The three lowest ⁴P° levels of Ar¹⁵⁺, by Lehmann's method

Ar¹⁵⁺ has three electrons around a clamped point nucleus of charge Z = 18. In the continuum, H = Σᵢ(pᵢ²/2 − 18/rᵢ) + Σᵢ<ⱼ 1/rᵢⱼ hartree. The sector ⁴P° has spin 3/2, L = 1 and odd parity, with multiplets at E₁ ≤ E₂ ≤ …. Enclose E₁, E₂ and E₃.

Bounds and ranges are rounded outwards (lower ends down, upper ends up), with c and η rounded up. Gaps and the last table's ranges come from the printed numbers.

For a large nuclear charge Z, first-order perturbation theory gives:
order as Z → ∞ | configuration | energy | at Z = 18
1 | 1s2s2p | −(3/4)Z² + 0.5465Z | −233.16
2 | 96.3% 1s2s3p, 2.5% 1s2p3d and 1.2% 1s2p3s | −(49/72)Z² + 0.3772Z | −213.71
3 | 96.9% 1s2p3s, 2.4% 1s2p3d and 0.7% 1s2s3p | −(49/72)Z² + 0.4026Z | −213.25
4 | 95.1% 1s2p3d, 3.0% 1s2s3p and 1.9% 1s2p3s | −(49/72)Z² + 0.4449Z | −212.49

Lehmann's method needs a proved count of the ⁴P° levels below some ρ. Bazley's inequality 1/r₁₂ ≥ P(P r₁₂ P)⁻¹P gives solvable Hamiltonians below H, where P projects on pairs from a set of hydrogenic and compact Slater-type orbitals. All omitted orbitals of each l are lowered to the first of them (marked ≥) and feel no repulsion, so the lowest state that uses one is infinitely degenerate, and caps every bound.
orbitals | states | cap (core + omitted orbitals) | E₁ ≥ | E₂ ≥ | E₃ ≥ | E₄ ≥
no repulsion | – | – | −243 | −220.5 | −220.5 | −220.5
1s–3s, 2p–3p, 3d | 16 | ³S + ≥4p at −209.644 | −234.401 | −214.709 | −214.298 | −213.657
1s–3s, 2p–3p, 3d + 2 compact | 42 | ³S + ≥4p at −209.365 | −233.727 | −214.205 | −213.808 | −213.311
1s–3s, 2p–3p, 3d + 9 compact | 320 | ³S + ≥4p at −209.303 | −233.453 | −213.947 | −213.511 | −212.916
1s–3s, 2p–3p, 3d + 25 compact | 2852 | ³S + ≥4p at −209.294 | −233.421 | −213.902 | −213.456 | −212.789
1s–5s, 2p–5p, 3d–5d, 4f + 25 compact | 5515 | ³S + ≥6p at −203.669 | −233.421 | −213.900 | −213.455 | −212.785

From above, 500 Gaussians exp(−Σ aᵢⱼ rᵢ·rⱼ) times one component of a vector u, with u linear in the rᵢ, projected on ⁴P°, give E₁ ≤ −233.407250, E₂ ≤ −213.8929 and E₃ ≤ −213.4450. E₁ and E₂ are at least 19 apart; E₂ and E₃ are at least 0.43 apart; E₃ and E₄ are at least 0.66 apart. So exactly three levels lie below ρ = −212.785.

If (H − x)(H − ρ)/(H + c) is negative on a j-dimensional trial space, with H + c > 0, at least j levels lie between x and ρ. For normalized Ritz vectors ψᵢ with values Uᵢ, the inverse is needed only on Rᵢ = (H − Uᵢ)ψᵢ, and only from above (Goerisch). Split H into kinetic and potential energy, T + V. In this sector H ≥ −233.421, so a dilation gives 0.77T + V ≥ −233.421/0.77. Hence H + c ≥ 0.23(T + 40) for c = 312.4 ≥ 0.23 × 40 + 233.421/0.77. Heat kernels then give a matrix η ≥ ⟨Rᵢ,(T + 40)⁻¹Rⱼ⟩. As (ρ + c)/0.23 ≤ 434, level i loses about 434ηᵢᵢ/(ρ − Uᵢ) while that is well below the spacings. Otherwise a higher vector's loss can drag down the levels beneath it. The proved bounds solve the whole 3×3 problem, in ball arithmetic.
20 Gaussians (1.2 s):
  U₁ = −233.146, ‖R₁‖² = 8550, η₁₁ = 0.204, proved E₁ ≥ −311.0
  U₂ = −213.560, ‖R₂‖² = 9240, η₂₂ = 0.231, proved E₂ ≥ −269.6
  U₃ = −212.8159, ‖R₃‖² = 15500, η₃₃ = 0.483, proved E₃ ≥ −237.0
60 Gaussians (3.5 s):
  U₁ = −233.394, ‖R₁‖² = 3410, η₁₁ = 0.0104, proved E₁ ≥ −233.615
  U₂ = −213.862, ‖R₂‖² = 3570, η₂₂ = 0.0152, proved E₂ ≥ −221.34
  U₃ = −213.413, ‖R₃‖² = 3480, η₃₃ = 0.0125, proved E₃ ≥ −219.56
200 Gaussians (19 s):
  U₁ = −233.4067, ‖R₁‖² = 1110, loss ≈ 434 × 6.08×10⁻⁴/20.6 = 0.013, proved E₁ ≥ −233.4195
  U₂ = −213.892, ‖R₂‖² = 1070, loss ≈ 434 × 9.65×10⁻⁴/1.11 = 0.38, proved E₂ ≥ −214.311
  U₃ = −213.444, ‖R₃‖² = 1080, loss ≈ 434 × 0.00110/0.659 = 0.72, proved E₃ ≥ −214.116
500 Gaussians (130 s):
  U₁ = −233.407250, ‖R₁‖² = 234, loss ≈ 434 × 3.75×10⁻⁵/20.6 = 7.9×10⁻⁴, proved E₁ ≥ −233.408037
  U₂ = −213.8929, ‖R₂‖² = 253, loss ≈ 434 × 5.91×10⁻⁵/1.11 = 0.023, proved E₂ ≥ −213.9161
  U₃ = −213.4450, ‖R₃‖² = 255, loss ≈ 434 × 6.94×10⁻⁵/0.660 = 0.046, proved E₃ ≥ −213.4905

Lower bounds with 500 Gaussians, and gaps relative to binding energies of about 34.2, 14.7 and 14.3:
method | E₁ | E₂ | E₃
comparison Hamiltonian | −233.421 (0.040%) | −213.900 (0.048%) | −213.455 (0.070%)
Lehmann without the weight 1/(H + c) | −602 (1100%) | −441 (1500%) | −244.7 (219%)
one vector, ρ = the next comparison level | −233.408073 (0.0024%) | −213.9509 (0.39%) | −213.4905 (0.32%)
one vector, ρ = the bound just proved for the level above | −233.408074 (0.0024%) | −213.9560 (0.43%) | −213.4905 (0.32%)
all three vectors together | −233.408037 (0.0023%) | −213.9161 (0.16%) | −213.4905 (0.32%)
For E₁, moving ρ from −213.900 to −212.785 by including the higher vectors hardly changes the gap.

The ⁴P° continuum starts at the lowest ³S level of Ar¹⁶⁺, which a separate calculation puts in [−199.16502, −199.16497]. The best enclosures follow, with each binding energy also written as 128/ν². The last two columns are the trial states', and uncertified.
i | Eᵢ | Eᵢ − E₁ | binding | ν | ⟨Σrᵢ⟩ | repulsion
1 | [−233.408037, −233.407250] | 0 | [34.24223, 34.24307] | [1.933386, 1.933411] | 0.728 | 9.347
2 | [−213.900, −213.8929] | [19.5072, 19.5152] | [14.7278, 14.7351] | [2.94732, 2.94806] | 1.18 | 6.423
3 | [−213.455, −213.4450] | [19.952, 19.964] | [14.279, 14.291] | [2.9927, 2.9941] | 1.18 | 6.862